Ground-state phase diagram of the Ising model on the square-hexagon-dodecagon lattice

The infinite square-hexagon-dodecagon lattice has sites (1,−4), (3,−4), (4,−3), (4,−1), (−4,1), (3,1), (4,2), (−4,3), (1,3), (−3,4), (−1,4), (2,4), repeated with periods (5,5) and (−5,10), with metric R² = x² + xy + y². Each site has a spin σ = ±1, and H = Σ J σᵢσⱼ + Σ Y σᵢσⱼσₖσₗ, counting each pair once, with couplings labelled by symmetry class. Y acts on every image of the rectangle (3,1), (4,2), (1,3), (2,4) (1/4 per site).

class | R² | example | pairs per site
1 | 3 | (3,1) to (4,2) | 1/2
1′ | 3 | (4,−1) to (3,1) | 1/2
2 | 4 | (3,1) to (1,3) | 1/2

Bound the ground-state energy per site, E₀, for all real J₁, J₁′, J₂ and Y.

With spatial averages C = ⟨σᵢσⱼ⟩ and U = ⟨σᵢσⱼσₖσₗ⟩, the energy per site is E = (1/2)J₁C₁ + (1/2)J₁′C₁′ + (1/2)J₂C₂ + (1/4)YU. An inequality that holds in every state of a small cluster can be averaged over all the cluster's symmetry images. That makes it a linear constraint on these moments in any configuration, periodic or not. Below, a, b, c, … are the values on a cluster's sites, in order, and brackets give the classes of their pairs.

On the rectangle a (3,1), b (4,2), c (1,3), d (2,4), add these lines, whose means follow the arrows:
  −(ab + cd) → −2C₁
  abcd → U
Over 2⁴ states the least sum is −1, so L₁ = 1 − 2C₁ + U ≥ 0.
On the sites of L₁, add:
  −(ac + bd) → −2C₂
  abcd → U
Over 2⁴ states the least sum is −1, so L₂ = 1 − 2C₂ + U ≥ 0.
On the sites of L₁, add:
  ac + bd → 2C₂
  abcd → U
Over 2⁴ states the least sum is −1, so L₃ = 1 + 2C₂ + U ≥ 0.
On the sites of L₁, add:
  ab + cd → 2C₁
  abcd → U
Over 2⁴ states the least sum is −1, so L₄ = 1 + 2C₁ + U ≥ 0.
On the 5-site cluster a (4,−1), b (7,−1), c (3,1), d (6,1), e (4,2), add:
  −ce − 2bd → −3C₁
  2de + ac → 3C₁′
  ab − be → 0, in a further class 4, with R² = 9
Over 2⁵ states the least sum is −4, so L₅ = 4 − 3C₁ + 3C₁′ ≥ 0.
On the sites of L₅, add:
  2bd + ce → 3C₁
  −ac − 2de → −3C₁′
  ab − be → 0, in class 4
Over 2⁵ states the least sum is −4, so L₆ = 4 + 3C₁ − 3C₁′ ≥ 0.

These, with the obvious 1 + C₁′ ≥ 0, 1 − C₁′ ≥ 0 and 1 − U ≥ 0, enclose a polytope with 18 vertices. As E is linear, its least value at a vertex bounds E₀ from below.

vertex | k with Lₖ = 0 | C₁ | C₁′ | C₂ | U | E
I | 1, 2 | 1 | 1 | 1 | 1 | (2J₁ + 2J₁′ + 2J₂ + Y)/4
II | 1, 3 | 1 | 1 | −1 | 1 | (2J₁ + 2J₁′ − 2J₂ + Y)/4
III | 1, 2, 5 | 1 | −1/3 | 1 | 1 | (6J₁ − 2J₁′ + 6J₂ + 3Y)/12
IV | 1, 3, 5 | 1 | −1/3 | −1 | 1 | (6J₁ − 2J₁′ − 6J₂ + 3Y)/12
V | 1, 2, 5 | 1/3 | −1 | 1/3 | −1/3 | (2J₁ − 6J₁′ + 2J₂ − Y)/12
VI | 1, 3, 5 | 1/3 | −1 | −1/3 | −1/3 | (2J₁ − 6J₁′ − 2J₂ − Y)/12
VII | 2, 4, 6 | −1/3 | 1 | 1/3 | −1/3 | (6J₁′ + 2J₂ − 2J₁ − Y)/12
VIII | 3, 4, 6 | −1/3 | 1 | −1/3 | −1/3 | (6J₁′ − 2J₁ − 2J₂ − Y)/12
IX | 2, 4, 6 | −1 | 1/3 | 1 | 1 | (2J₁′ + 6J₂ + 3Y − 6J₁)/12
X | 3, 4, 6 | −1 | 1/3 | −1 | 1 | (2J₁′ + 3Y − 6J₁ − 6J₂)/12
XI | 2, 4 | −1 | −1 | 1 | 1 | (2J₂ + Y − 2J₁ − 2J₁′)/4
XII | 3, 4 | −1 | −1 | −1 | 1 | (Y − 2J₁ − 2J₁′ − 2J₂)/4
XIII | 2, 5 | 1/3 | −1 | 1 | 1 | (2J₁ − 6J₁′ + 6J₂ + 3Y)/12
XIV | 3, 5 | 1/3 | −1 | −1 | 1 | (2J₁ − 6J₁′ − 6J₂ + 3Y)/12
XV | 1, 2, 3, 4 | 0 | 1 | 0 | −1 | (2J₁′ − Y)/4
XVI | 1, 2, 3, 4 | 0 | −1 | 0 | −1 | (−2J₁′ − Y)/4
XVII | 2, 6 | −1/3 | 1 | 1 | 1 | (6J₁′ + 6J₂ + 3Y − 2J₁)/12
XVIII | 3, 6 | −1/3 | 1 | −1 | 1 | (6J₁′ + 3Y − 2J₁ − 6J₂)/12

Periodic structures realize these:
I: σ = +1 everywhere.
II: σ = −1 only where x − y ≡ 1 mod 3 (12-site cell).
III: σ = −1 only where x + 2y ≡ 2, 13 mod 15 (12-site cell).
IV: σ = −1 only where x + 2y ≡ 2, 7, 10 mod 15 (12-site cell).
V: σ = −1 only at (3,1), (8,1), (4,2), (−3,4), (−1,4), (2,4), with periods (5,5), (−5,10) (12-site cell).
VI: σ = −1 only at (4,−3), (3,1), (6,1), (−3,4), (−1,4), (1,6), with periods (5,5), (−5,10) (12-site cell).
VII: σ = +1 only at (−3,4), (2,4), (1,6), (1,8), with periods (5,5), (−5,10) (12-site cell).
VIII: σ = −1 only at (4,−3), (4,−1), (3,1), (8,1), (2,4), (1,6), with periods (5,5), (−5,10) (12-site cell).
IX: σ = −1 only at (4,−3), (4,−1), (3,1), (6,1), (8,1), (1,3), with periods (5,5), (−5,10) (12-site cell).
X: σ = −1 only at (4,−1), (3,1), (6,1), (−1,4), (2,4), (1,6), with periods (5,5), (−5,10) (12-site cell).
XI: σ = −1 only where x ≡ 1, 3 mod 5 (12-site cell).
XII: σ = −1 only where 4x − y ≡ 1, 2, 13, 14 mod 15 (12-site cell).
XIII: σ = −1 only at (2,−11), (2,−6), (4,−6), (3,1), (6,1), (8,1), (−11,2), (−6,2), (1,3), (−6,4), (1,6), (1,8), with periods (5,5), (15,−15) (24-site cell).
XIV: σ = −1 only at (2,−11), (1,−7), (4,−6), (4,−1), (−12,1), (8,1), (−6,2), (4,2), (1,3), (−3,4), (1,6), (1,11), with periods (5,5), (15,−15) (24-site cell).
XV: σ = −1 only at (4,−1), (−12,1), (3,1), (6,1), (4,2), (−6,4), (−3,4), (2,4), (1,6), (1,8), with periods (5,5), (15,−15) (24-site cell).
XVI: σ = −1 only at (1,−12), (2,−11), (2,−6), (4,−3), (−7,1), (3,1), (−11,2), (4,2), (1,3), (−6,4), (1,6), (1,8), with periods (5,5), (15,−15) (24-site cell).
XVII: σ = −1 only where x − y ≡ 2, 5, 7, 23, 25, 28 mod 30 (24-site cell).
XVIII: σ = −1 only where x − y ≡ 2, 5, 10, 13, 22, 23 mod 30 (24-site cell).

As all 18 are realized, the bound is always exact. A realized vertex is a ground state wherever no adjacent vertex (in brackets) is lower, for example:
XVI: J₁ + J₂ + Y ≥ 0 (V), J₁ + Y ≥ J₂ (VI), J₂ + Y ≥ J₁ (XI), Y ≥ J₁ + J₂ (XII), J₁′ ≥ 0 (XV).
XVII: J₁ ≥ 0 (I), J₂ + Y ≤ 0 (VII), J₁ + J₁′ ≤ 0 (IX), J₂ ≤ 0 (XVIII).
XVIII: J₁ ≥ 0 (II), J₂ ≥ Y (VIII), J₁ + J₁′ ≤ 0 (X), J₂ ≥ 0 (XVII).

The last table starts from the box in which each moment has its own range, and admits the Lₖ by cluster size. It counts the region's vertices and those that a structure realizes. The searches whose results were kept took 0.2 s.

inequalities | vertices | realized | relative volume
none | 16 | 4 | 3.20
up to 4 sites | 10 | 6 | 1.07
up to 5 sites | 18 | 18 | 1.00